Magnetization curves of an Ising model on the simple cubic lattice, with J₁, J₃ and J₄

The infinite simple cubic lattice consists of the integer points (x, y, z), with metric R² = x² + y² + z². Each site has a spin σ = ±1, and H = Σ J σᵢσⱼ, counting each pair once, with couplings labelled by symmetry class.

class | R² | example | pairs per site
1 | 1 | (0,0,0) to (1,0,0) | 3
3 | 3 | (0,0,0) to (1,1,1) | 4
4 | 4 | (0,0,0) to (2,0,0) | 3

Bound the least energy per site E₀ at each magnetization M from 0 to 1, for (J₁, J₃, J₄) = (10, 1, 2), (10, 3, 2), (3, −2, 1), (−5, 1, 2) and (−10, 3, 2).

With spatial averages M = ⟨σ⟩ and C = ⟨σᵢσⱼ⟩, the energy per site is E = 3J₁C₁ + 4J₃C₃ + 3J₄C₄. An inequality that holds in every state of a small cluster can be averaged over all the cluster's symmetry images. That makes it a linear constraint on these moments in any configuration, periodic or not. Below, a, b, c, … are the values on a cluster's sites, in order, and brackets give the classes of their pairs. Coexisting domains of two structures attain the chord between their points (M, E). Kanamori's method proves a chord to be E₀ by writing E minus the chord as a sum of nonnegative terms.

For (10, 1, 2), E = 30C₁ + 4C₃ + 6C₄. A search of periodic cells suggests these structures, with moments (M, C₁, C₃, C₄):
I: σ = −1 only where x + y + z ≡ 0 mod 2 (2-site cell, rock-salt order); (0, −1, −1, 1); E = −28
II: σ = −1 only where x + y − z ≡ 0 mod 3 (3-site cell); (1/3, −1/3, 0, −1/3); E = −12
III: σ = −1 only where x + y − z ≡ 0 mod 4 (4-site cell); (1/2, 0, 0, 0); E = 0
IV: σ = +1 everywhere; (1, 1, 1, 1); E = 40

On the pair a (0,0,0), b (1,0,0) [in class 1], L₁ = ⟨(1−a)(1−b)⟩ = 1 − 2M + C₁ ≥ 0.
On the straight row a (0,0,0), b (1,0,0), c (2,0,0) [ab, bc in class 1; ac in 4], ⟨(a+b+c)²⟩ = 3 + 4C₁ + 2C₄ ≥ 1, as the sum is odd, so L₂ = 1 + 2C₁ + C₄ ≥ 0.
On the tetrahedron a (−1,0,0), b (1,0,0), c (0,−1,1), d (0,1,1) [ac, ad, bc, bd in 3; ab, cd in 4], ⟨(a+b+c+d−1)²⟩ = 5 − 8M + 8C₃ + 4C₄ ≥ 1, so L₃ = 1 − 2M + 2C₃ + C₄ ≥ 0.
Chord I–II is exact, as E − (48M − 28) = 22L₁ + 4L₂ + 2L₃ ≥ 0.
On (0,0,0), (2,0,0) [in class 4], L₄ = ⟨(1−a)(1−b)⟩ = 1 − 2M + C₄ ≥ 0.
Chord II–III is exact, as E − (72M − 36) = 30L₁ + 2L₃ + 4L₄ ≥ 0.
On (0,0,0), (1,1,1) [in class 3], L₅ = ⟨(1−a)(1−b)⟩ = 1 − 2M + C₃ ≥ 0.
Chord III–IV is exact, as E − (80M − 40) = 30L₁ + 6L₄ + 4L₅ ≥ 0.

So in a field, with energy E − hM, M = 0 for 0 < h < 48, M = 1/3 for 48 < h < 72, M = 1/2 for 72 < h < 80 and M = 1 for h > 80. A linear program at fixed M also bounds E₀, starting from the range that the one-site moment leaves each term alone (Fréchet's inequalities). The table gives its bound at the M of I, II and III as larger clusters are admitted, and the worst gap there, relative to the 28 by which I beats a random arrangement with the same M, which has E = 0.

M | 0 | 1/3 | 1/2 | gap
each term alone (Fréchet) | −40 | −40/3 | 0 | 43%
plus L on ≤ 3 sites | −28 | −40/3 | 0 | 4.8%
plus L on ≤ 4 sites | −28 | −12 | 0 | 0

For (10, 3, 2), E = 30C₁ + 12C₃ + 6C₄. The candidates are:
I: M = 0, E = −36
III: M = 1/2, E = 0
IV: M = 1, E = 48

Chord I–III is exact, as E − (72M − 36) = 30L₁ + 6L₃ ≥ 0.
Chord III–IV is exact, as E − (96M − 48) = 30L₁ + 6L₄ + 12L₅ ≥ 0.
So M = 0 for 0 < h < 72, M = 1/2 for 72 < h < 96 and M = 1 for h > 96.

For (3, −2, 1), E = 9C₁ − 8C₃ + 3C₄. The candidates are:
V: σ = −1 only where y + z ≡ 0 mod 2 (2-site cell); (0, −1/3, 1, 1); E = −8
VI: σ = −1 only at (0,0,0), with periods (1,1,1), (1,−1,1), (−1,1,1) (4-site cell); (1/2, 0, 1, 1); E = −5
IV: M = 1, E = 4

On a (0,0,0), b (1,0,0), c (0,1,0), d (0,0,1), e (1,1,1) [ab, ac, ad in 1; bc, bd, be, cd, ce, de in a further class 2, with R² = 2; ae in 3], ⟨(2a+b+c+d−e−1)²⟩ = 9 − 8M + 12C₁ − 4C₃ ≥ 1, so L₆ = 2 − 2M + 3C₁ − C₃ ≥ 0.
On a (0,0,−1), b (1,−1,0), c (1,0,0), d (2,0,0), e (0,1,0), f (1,1,0), g (0,0,1) [bc, cd, cf, ef in 1; ac, ae, bd, ce, cg, df, eg in 2; ab, af, bg, fg in 3; ag, bf in 4; ad, be, de, dg in a further class 5, with R² = 5], ⟨(b+c+d+e+2f−a−g−1)²⟩ = 11 − 8M + 12C₁ − 12C₃ + 6C₄ ≥ 1, so L₇ = 5 − 4M + 6C₁ − 6C₃ + 3C₄ ≥ 0.
Chord V–VI is exact, as E − (6M − 8) = (1/2)L₆ + (5/4)L₇ + (3/4)(1 − C₄) ≥ 0.
On (0,0,0), (2,0,0), (1,1,1) [ac, bc in 3; ab in 4], (a+b−c)² ≥ 1 gives L₈ = 1 − 2C₃ + C₄ ≥ 0.
Chord VI–IV is exact, as E − (18M − 14) = 9L₁ + 3L₈ + 2(1 − C₃) ≥ 0.
So M = 0 for 0 < h < 6, M = 1/2 for 6 < h < 18 and M = 1 for h > 18. At M = 0 the linear program's bound, with Fréchet's inequalities always kept, drops from −8 to −26/3 without L₆ and −17/2 without L₇. No other single L matters there.

For (−5, 1, 2), E = −15C₁ + 4C₃ + 6C₄. The candidates are:
VII: σ = −1 only where z ≡ 0, 1 mod 4 (4-site cell); (0, 2/3, 0, 1/3); E = −8
VIII: σ = −1 only where 3y + 2z ≡ 0, 1, 3, 10 mod 12 (12-site cell); (1/3, 5/9, 0, 1/9); E = −23/3
IV: M = 1, E = −5

On the sites of L₂, (a−b+c)² ≥ 1 gives L₉ = 1 − 2C₁ + C₄ ≥ 0.
On a (1,1,−1), b (0,0,0), c (1,0,0), d (2,0,0), e (0,1,0), f (1,1,0), g (2,1,0), k (0,2,0), l (1,2,0), m (2,2,0), o (1,1,1), add these lines, whose means follow the arrows:
  c + e + g + l − (a + b + d + k + m + o) → −2M
  −(bc + be + cd + dg + ek + gm + kl + lm) − 2(cf + ef + fg + fl) − 3(af + fo) → −22C₁
  ab + ad + ak + am + bo + do + ko + mo → 8C₃
  2ao + bd + bk + cl + dm + eg + km → 8C₄
  ce + cg + el + gl − (bf + df + fk + fm) → 0, in class 2
Over 2¹¹ states the least sum is −12, so L₁₀ = 6 − M − 11C₁ + 4C₃ + 4C₄ ≥ 0.
Chord VII–VIII is exact, as E − (M − 8) = 2L₉ + L₁₀ ≥ 0.
On a (0,0,−1), b (−1,0,0), c (0,0,0), d (1,0,0), e (−1,1,0), f (0,1,0), g (1,1,0), k (0,0,1), add:
  3c + f − (b + d + e + g) − 2(a + k) → −4M
  cf − (ef + fg) − 2(bc + cd) − 3(ac + ck) → −11C₁
  ae + ag + ek + gk → 4C₃
  2ak + bd + eg → 4C₄
  ab + ad + bk + dk − (af + ce + cg + fk) → 0, in class 2
Over 2⁸ states the least sum is −7, so L₁₁ = 7 − 4M − 11C₁ + 4C₃ + 4C₄ ≥ 0.
Chord VIII–IV is exact, as E − (4M − 9) = 2L₉ + L₁₁ ≥ 0.
So M = 0 for 0 < h < 1, M = 1/3 for 1 < h < 4 and M = 1 for h > 4. At M = 0 the linear program's bound drops from −8 to −9 without L₉ and −9 without L₁₀. No other single L matters there.

For (−10, 3, 2), E = −30C₁ + 12C₃ + 6C₄. The candidates are:
VII: M = 0, E = −18
IX: σ = −1 only where z ≡ 0 mod 3 (3-site cell); (1/3, 5/9, −1/3, 5/9); E = −52/3
IV: M = 1, E = −12

On the tetrahedron a (1,1,0), b (1,0,0), c (0,0,0), d (0,0,1) [ab, bc, cd in 1; da in 3], one of a = b, b = c, c = d, d ≠ a must fail. Their failure rates obey 3(1 − C₁)/2 + (1 + C₃)/2 ≥ 1, or L₁₂ = 2 − 3C₁ + C₃ ≥ 0.
On a (0,0,−1), b (1,0,−1), c (0,−1,0), d (1,−1,0), e (0,0,0), f (1,0,0), g (2,0,0), k (0,1,0), l (1,1,0), m (0,0,1), o (1,0,1), add:
  −(ab + cd + ef + kl + mo) − 2(ae + ce + ek + em) − 3(bf + df + fl + fo) − 5fg → −30C₁
  2(ad + al + bc + bk + co + dm + ko + lm) → 16C₃
  3(bo + dl) + 2(am + ck) − eg → 9C₄
  2(bg + dg + gl + go) − (af + bd + bl + cf + do + fk + fm + lo) → 0, in class 2
  ag + cg + gk + gm − (ao + bm + cl + dk) → 0, in class 5
Over 2¹¹ states the least sum is −17, so L₁₃ = 17 − 30C₁ + 16C₃ + 9C₄ ≥ 0.
On a (0,0,0), b (1,0,0), c (2,0,0), d (0,1,0), e (1,1,0) [ab, ad, bc, be, de in 1; ae, bd, ce in 2; ac in 4; cd in 5], ⟨(a−b+c−d+e)²⟩ = 5 − 10C₁ + 2C₄ + 6C₂ − 2C₅ ≥ 1, so 2 − 5C₁ + C₄ + 3C₂ − C₅ ≥ 0. On a (0,0,0), b (1,0,0), c (2,0,0), d (0,1,1), e (1,1,1) [ab, bc, de in 1; ad, be in 2; ae, bd, ce in 3; ac in 4; cd in a further class 6, with R² = 6], ⟨(a−b+c−d+e)²⟩ = 5 − 6C₁ + 6C₃ + 2C₄ − 4C₂ − 2C₆ ≥ 1, so 2 − 3C₁ + 3C₃ + C₄ − 2C₂ − C₆ ≥ 0. On a (0,0,0), b (2,0,0), c (1,1,0), d (2,1,0), e (0,0,1) [ae, bd, cd in 1; ac, bc in 2; ce in 3; ab in 4; ad, be in 5; de in 6], ⟨(b+c+e−a−d)²⟩ = 5 − 6C₁ + 2C₃ − 2C₄ + 4C₅ − 2C₆ ≥ 1, so 2 − 3C₁ + C₃ − C₄ + 2C₅ − C₆ ≥ 0. On a (−1,−1,−1), b (0,0,0), c (1,0,0), d (0,1,0), e (0,0,1) [bc, bd, be in 1; cd, ce, de in 2; ab in 3; ac, ad, ae in 6], ⟨(a−2b+c+d+e−1)²⟩ = 9 − 4M − 12C₁ − 4C₃ + 6C₂ + 6C₆ ≥ 1, so 4 − 2M − 6C₁ − 2C₃ + 3C₂ + 3C₆ ≥ 0. Adding these four with weights 6, 21, 3 and 8 cancels C₂, C₅ and C₆ and leaves 92 − 16M − 150C₁ + 50C₃ + 24C₄ ≥ 0, or L₁₄ = 46 − 8M − 75C₁ + 25C₃ + 12C₄ ≥ 0.
Chord VII–IX is exact, as E − (2M − 18) = (5/12)L₁₂ + (1/3)L₁₃ + (1/4)L₁₄ ≥ 0.
On a (−1,0,0), b (0,0,0), c (1,0,0), d (0,1,0), e (0,1,1), add:
  b − (a + c + e) → −2M
  −(ab + bc + bd + de) → −4C₁
  ae + ce → 2C₃
  ac → C₄
Over 2⁵ states the least sum is −3, so L₁₅ = 3 − 2M − 4C₁ + 2C₃ + C₄ ≥ 0.
On a (1,0,−1), b (0,−1,0), c (0,0,0), d (1,0,0), e (0,1,0), f (1,0,1), add:
  c + d − (a + b + e + f) → −2M
  −2(ad + bc + ce + df) − 3cd → −11C₁
  ab + ae + bf + ef → 4C₃
  af + be → 2C₄
Over 2⁶ states the least sum is −7, so L₁₆ = 7 − 2M − 11C₁ + 4C₃ + 2C₄ ≥ 0.
Chord IX–IV is exact, as E − (8M − 20) = 2L₁₅ + 2L₁₆ ≥ 0.
So M = 0 for 0 < h < 2, M = 1/3 for 2 < h < 8 and M = 1 for h > 8. At M = 0 the linear program's bound drops from −18 to −272/15 without L₁₂ and −438/23 without L₁₃. No other single L matters there.

The searches whose results were kept took 0.9 s.